Gap of an XYZ ferromagnet at its factorizing field on the stack of kagome layers

Spins ½ sit on the stack of kagome layers (each site has 4 in-plane bonds and 2 interlayer bonds). H sums a term h over the bonds: P + Q on in-plane bonds and (1/2)P + (1/2)Q on interlayer bonds, where P projects on |↑↑⟩ − 2|↓↓⟩ and Q on the singlet. Bound the least nonzero level Δ in the limit of large tori.

All bounds are rounded outwards (lower ones down, upper ones up). The percentage width comes from the printed bounds.

In Pauli matrices, h = 1/2 − (9/20)XX′ − (1/20)YY′ − (3/20)(Z + Z′) on in-plane bonds and h = 1/4 − (9/40)XX′ − (1/40)YY′ − (3/40)(Z + Z′) on interlayer bonds. The two uniform products of |↑⟩ ± (√2/2)|↓⟩ have zero energy, and overlap by 1/3 per site. This H also governs the second moments of a random circuit of Haar gates on sites of dimension 3.

Upper bounds. Call one ground state's spin 0 and the orthogonal spin 1. Then h on in-plane bonds gives 01 the energy 9/10 and 11 the energy 1/5, with amplitude −1/10 for 01 ↔ 10 and −√2/5 for 01 ↔ 11; h on interlayer bonds gives 01 the energy 9/20 and 11 the energy 1/10, with amplitude −1/20 for 01 ↔ 10 and −√2/10 for 01 ↔ 11. Waves of a few flips become orthogonal to both ground states on large tori. One flip spread evenly over all sites costs 4 × 4/5 + 2 × 2/5 = 4. The normalized uniform waves of one flip, two on in-plane bonds and two on interlayer bonds have the matrix [[4,−4/5,−√2/5], [−4/5,36/5,0], [−√2/5,0,41/5]], whose lowest level gives Δ ≤ 3.80. Bloch waves of all configurations within 1, 2 moves of one flip (12, 80 per cell, 0.06 s) give 3.80, 3.78, and 92.8% of the best one's weight is on single flips. Allowing up to 4 moves gains nothing in the first 3 digits.

Lower bounds come from H² ≥ γH. In H², products of disjoint bonds are ≥ 0, and adjacent ones obey {h,h′} ≥ −c(h + h′), with c set by the worse parity sector of three spins:
in-plane then in-plane, on ↑↑↑, ↓↓↑, ↓↑↓, ↑↓↓: h + h′ = [[4,−4,0,−4], [−4,13,−5,0], [0,−5,10,−5], [−4,0,−5,13]]/10, {h,h′} = [[8,−28,40,−28], [−28,80,−65,41], [40,−65,50,−65], [−28,41,−65,80]]/100, c = 3/10
in-plane then interlayer, on ↑↑↑, ↓↓↑, ↓↑↓, ↑↓↓: h + h′ = [[6,−8,0,−4], [−8,21,−5,0], [0,−5,15,−10], [−4,0,−10,18]]/20, {h,h′} = [[8,−28,40,−28], [−28,80,−65,41], [40,−65,50,−65], [−28,41,−65,80]]/200, c = 3√2/20 ≤ 0.213
interlayer then interlayer, on ↑↑↑, ↓↓↑, ↓↑↓, ↑↓↓: h + h′ = [[4,−4,0,−4], [−4,13,−5,0], [0,−5,10,−5], [−4,0,−5,13]]/20, {h,h′} = [[8,−28,40,−28], [−28,80,−65,41], [40,−65,50,−65], [−28,41,−65,80]]/400, c = 3/20
Also h² = h on in-plane bonds and h² = (1/2)h on interlayer bonds. So the weakest bonds, the in-plane ones, are left with γ = 1 − 6 × 0.3 − 4 × 0.213 ≈ −1.7, which proves nothing.

Knabe's argument squares the star of bonds at each site, which counts each adjacent pair once and each h² twice. The star of 6 has gap ≥ 0.44. Then the weakest bonds, the in-plane ones, are left with γ = 0.44 + 0.44 − 1 ≈ −0.12, which proves nothing.
The triangles of bonds have gap 7/5. Square each instead, correct the count of h², and pay c for the adjacent pairs left over. Then the weakest bonds, the interlayer ones, are left with γ = 1/2 − 8 × 0.213 − 2 × 0.15 ≈ −1.5, which proves nothing.

A semidefinite program instead splits H² − γH, sharing out its nearby products and each P and Q among clusters so that every cluster's operator is ≥ 0:
clusters added | shapes so far | unknown weights | Δ ≥ | seconds
three connected sites | 4 | 10 | fails (≈ −0.94) | 0.03
a site with its neighbours and all their mutual bonds | 5 | 24 | 0.377 | 0.2
loops of 3, 4 and 6 sites | 7 | 36 | 1.36 | 0.3
all connected sets of 4 | 19 | 122 | 1.36 | 0.5
all connected sets of 5 | 64 | 701 | 1.70 | 2
two loops with a common bond, up to 7 sites | 68 | 765 | 3.02 | 3
Without the products of disjoint bonds, the last row would give 0.371.

So 3.02 ≤ Δ ≤ 3.78, a width of 20% of the upper bound.